Does a sum of classical squares stay positive?

(a) On the line, with [x, p] = i, let H be the Weyl-ordered operator with the symbol h = (x²/2 + p²)² + (1/4)(x²)². Prove or refute the claim H ≥ 0, and enclose E₀, the infimum of ⟨H⟩.
(b) As in (a), with h = (x²/2 + p²)² + (x²)².
(c) As in (a), with h = (x²/2 + p²)² + 4(x²)².

Bounds are rounded outwards (lower ones down, upper ones up). Gaps and percentages come from the rounded numbers as printed.

(a) Expanded, h = x⁴/2 + x²p² + p⁴. Weyl ordering turns x²p² into px²p − 1/2. So H = p⁴ + px²p + (1/2)x⁴ − 1/2.

H is real, so take ψ real. Products are reduced by parts: ∫fψψ′ = −½∫f′ψ², ∫fψ′ψ″ = −½∫f′ψ′² and ∫fψψ″ = ∫(½f″ψ² − fψ′²).

The squares
  ‖ψ″ − (1/2)x²ψ + (11/15)ψ‖² = ⟨p⁴ + px²p − (22/15)p² + (1/4)x⁴ − (11/15)x² − 104/225⟩
  (1/4)‖x²ψ − (8/15)ψ‖² = ⟨(1/4)x⁴ − (4/15)x² + 16/225⟩
  (22/15)‖ψ′ + (9/11)xψ‖² = ⟨(22/15)p² + (54/55)x² − 6/5⟩
  (1/55)‖xψ‖² = ⟨(1/55)x²⟩
add up to ⟨H − 491/450⟩, so E₀ ≥ 491/450 > 1.0911.

The state e^(−2x²/5) has ⟨p⁴⟩ = 12/25, ⟨px²p⟩ = 3/4 and ⟨x⁴⟩ = 75/64, so E₀ ≤ 12/25 + 3/4 + 75/128 − 1/2 = 4211/3200 < 1.3160.

The state (1 + x²/12)e^(−x²/2) has ⟨p⁴⟩ = 41/76, ⟨px²p⟩ = 635/836 and ⟨x⁴⟩ = 851/836, so E₀ ≤ 41/76 + 635/836 + 851/1672 − 1/2 = 2187/1672 < 1.3081.

So 1.0911 ≤ E₀ ≤ 1.3081, a gap of 17% of |E₀|. Numerically (uncertified) E₀ ≈ 1.30574. On the same scale the lower bound misses it by 16%, and the upper bounds 1.3160 and 1.3081 by 0.79% and 0.18%. The claim holds here. It can fail: the symbol x²p² gives px²p − 1/2, whose infimum is −1/4.

(b) Expanded, h = 5x⁴/4 + x²p² + p⁴. So H = p⁴ + px²p + (5/4)x⁴ − 1/2.

The squares
  ‖ψ″ − (1/2)x²ψ + (3/4)ψ‖² = ⟨p⁴ + px²p − (3/2)p² + (1/4)x⁴ − (3/4)x² − 7/16⟩
  ‖x²ψ − (3/8)ψ‖² = ⟨x⁴ − (3/4)x² + 9/64⟩
  (3/2)‖ψ′ + xψ‖² = ⟨(3/2)p² + (3/2)x² − 3/2⟩
add up to ⟨H − 83/64⟩, so E₀ ≥ 83/64 > 1.296.

The state e^(−x²/2) has ⟨p⁴⟩ = 3/4, ⟨px²p⟩ = 3/4 and ⟨x⁴⟩ = 3/4, so E₀ ≤ 3/4 + 3/4 + 15/16 − 1/2 = 31/16 < 1.938.

The state (1 + x²/6)e^(−2x²/3) has ⟨p⁴⟩ = 716/873, ⟨px²p⟩ = 299/388 and ⟨x⁴⟩ = 4059/6208, so E₀ ≤ 716/873 + 299/388 + 20295/24832 − 1/2 < 1.909.

So 1.296 ≤ E₀ ≤ 1.909, a gap of 32% of |E₀|. Numerically (uncertified) E₀ ≈ 1.8971. On the same scale the lower bound misses it by 32%, and the upper bounds 1.938 and 1.909 by 2.2% and 0.63%. The claim holds here.

(c) Expanded, h = 17x⁴/4 + x²p² + p⁴. So H = p⁴ + px²p + (17/4)x⁴ − 1/2.

The squares
  ‖ψ″ − (1/2)x²ψ + (4/5)ψ‖² = ⟨p⁴ + px²p − (8/5)p² + (1/4)x⁴ − (4/5)x² − 9/25⟩
  4‖x²ψ − (7/20)ψ‖² = ⟨4x⁴ − (14/5)x² + 49/100⟩
  (8/5)‖ψ′ + (3/2)xψ‖² = ⟨(8/5)p² + (18/5)x² − 12/5⟩
add up to ⟨H − 177/100⟩, so E₀ ≥ 177/100 = 1.77.

Mixing xψ′ into the squares does better:
  ‖ψ″ + (61/30)x²ψ + (67/30)xψ′ + (17/15)ψ‖² = ⟨p⁴ + (829/900)px²p − (9/2)p² + (3721/900)x⁴ − (8113/900)x² + 141/50⟩
  (26/225)‖x²ψ + (83/104)xψ′ − (1/26)ψ‖² = ⟨(6889/93600)px²p + (26/225)x⁴ − (257/900)x² + 29/7800⟩
  (11/2080)‖xψ′ + (12/11)ψ‖² = ⟨(11/2080)px²p + 3/5720⟩
  (9/2)‖ψ′ + (194/135)xψ‖² = ⟨(9/2)p² + (18818/2025)x² − 97/15⟩
  (29/4050)‖xψ‖² = ⟨(29/4050)x²⟩
These add up to ⟨H − 1037/330⟩, so E₀ ≥ 1037/330 > 3.142.

The state e^(−3x²/4) has ⟨p⁴⟩ = 27/16, ⟨px²p⟩ = 3/4 and ⟨x⁴⟩ = 1/3, so E₀ ≤ 27/16 + 3/4 + 17/12 − 1/2 = 161/48 < 3.355.

The state (1 + 2x²/5)e^(−x²) has ⟨p⁴⟩ = 59/41, ⟨px²p⟩ = 131/164 and ⟨x⁴⟩ = 235/656, so E₀ ≤ 59/41 + 131/164 + 3995/2624 − 1/2 = 8555/2624 < 3.261.

So 3.142 ≤ E₀ ≤ 3.261, a gap of 3.7% of |E₀|. Numerically (uncertified) E₀ ≈ 3.2312. On the same scale the lower bounds 1.770 and 3.142 miss it by 45% and 2.8%, and the upper bounds 3.355 and 3.261 by 3.8% and 0.92%. The claim holds here.